Six pairs in 20 uncorrelated levels, with a repulsion that is offset near the Fermi level

A grain has 20 twofold levels at ε₁, …, ε₂₀ = 0, 1.6, 1.7, 2.1, 2.5, 3.3, 5.9, 6.8, 6.8, 7.1, 7.4, 8.9, 10.6, 12.4, 14.9, 15.8, 16.1, 16.2, 16.3, 19. With b_i† creating a pair in level i and n_i = b_i†b_i = 0 or 1, H = Σ 2ε_i n_i − Σ G_ij b_i†b_j, where G_ij = 0.8 if both i and j lie in 5…8, and −0.8 otherwise. Bound the lowest energy E of 12 electrons that are all paired (38,760 states).

Bounds are rounded outwards (lower ones down, upper ones up). Gaps come from the printed numbers.

The best single filling of six levels gives E ≤ 22.4 + 1.6 = 24. Second-order perturbation theory lowers that by 0.8²/5.2 + 0.8²/6 + 0.8²/6.8 + 0.8²/6.8 + … (84 terms) ≈ 3.535, to 20.465, which the bounds below show to be under E. ⟨H⟩ is linear in the positive matrix P_ij = ⟨b_i†b_j⟩ of trace 6, and a single pair's energies are ≥ 0.16, 2.10, 3.29, 3.87, …, so E ≥ 6·0.16 = 0.96. Yang's cap of 6·15/20 = 9/2 on P's eigenvalues gives E ≥ (9/2)·0.16 + (3/2)·2.10 ≥ 3.87.

Projected BCS gives E ≤ 22.423 and diagonalization gives E ≤ 21.071, a gain of 2.929 on the single filling, and gaps are shares of that. Minimizing ⟨H⟩ under more and more conditions that every state obeys (⪰ 0 marks a Gram matrix) gives lower bounds:
(1) P ⪰ 0, ⟨n_i⟩ ≤ 1 and Σ⟨n_i⟩ = 6 (210 moments, 50 ms): E ≥ 12.065, gap 307%. This optimum has |P(5,6)| = 1.00, above √((1 − ⟨n₅⟩)(1 − ⟨n₆⟩)) = √((1 − 1.00)(1 − 1.00)), which (2) forbids.
(2) Holes, ⟨b_i b_j†⟩ ⪰ 0 (210 moments, 60 ms): E ≥ 20.592, gap 16%.
(3) Positive density matrices for all 190 sets of two levels (400 moments, 0.4 s): E ≥ 20.592, no gain to these digits.
(4) ⟨n_i n_j⟩ ⪰ 0 and Σ_j ⟨n_i n_j⟩ = 6⟨n_i⟩ (400 moments, 0.6 s): E ≥ 20.735, gap 11%. This optimum violates (5), with the eigenvalue −0.014 at k = 6.
(5) The 40 matrices ⟨m b_i†b_j + (1 − m) b_j b_i†⟩ ⪰ 0, with m = n_k or 1 − n_k and i, j ≠ k (400 moments, 0.7 s): E ≥ 20.759, gap 11%.
At (5), dropping (2) gives 20.732, (3) gives 20.592 and (4) gives 20.759.

Some of the moments at some of these optima (uncertified), beside the trial states':
optimum | (1) | (2) | (4) | (5) | projected BCS | diagonalization
⟨n₁⟩ | 1.00 | 0.98 | 0.99 | 0.99 | 1.00 | 0.99
⟨n₃⟩ | 1.00 | 0.97 | 0.97 | 0.97 | 0.99 | 0.98
⟨n₄⟩ | 0.24 | 0.96 | 0.96 | 0.96 | 0.99 | 0.97
⟨n₅⟩ | 1.00 | 0.81 | 0.89 | 0.87 | 0.89 | 0.91
⟨n₆⟩ | 1.00 | 0.73 | 0.84 | 0.85 | 0.85 | 0.86
⟨n₇⟩ | 0.46 | 0.26 | 0.17 | 0.16 | 0.15 | 0.15
⟨n₈⟩ | 0.30 | 0.21 | 0.12 | 0.13 | 0.10 | 0.10
⟨n₉⟩ | 0.00 | 0.03 | 0.02 | 0.02 | 0.01 | 0.01
⟨n₁₀⟩ | 0.00 | 0.02 | 0.02 | 0.02 | 0.01 | 0.01
⟨n₂₀⟩ | 0.00 | 0.002 | 0.001 | 0.001 | 0.0004 | 0.001
P(6,1) | −0.94 | −0.04 | −0.02 | −0.02 | −0.02 | −0.02
P(6,5) | 1.00 | 0.23 | 0.13 | 0.14 | 0.12 | 0.10
P(6,7) | 0.68 | 0.38 | 0.28 | 0.26 | 0.26 | 0.24
P(6,8) | 0.55 | 0.33 | 0.23 | 0.23 | 0.21 | 0.19
P(6,20) | 0.00 | −0.02 | −0.02 | −0.02 | −0.01 | −0.02
P's top eigenvalue | 5.58 | 1.65 | 1.42 | 1.41 | 1.29 | 1.28

In all, E is 20.759 to 21.071, with the lower bound from step (5), whose own certificate isn't printed. Other sectors are bounded by separate runs of step (5) and of the trial states. A single electron added to level 7 blocks it and brings ε = 5.9, for an energy of 27.805 to 27.861, while 6 pairs have 20.759 to 21.071 and 7 have 31.400 to 31.587. The first minus the mean of the other two, an odd–even difference, is 1.476 to 1.782, so an unpaired electron in this level costs energy.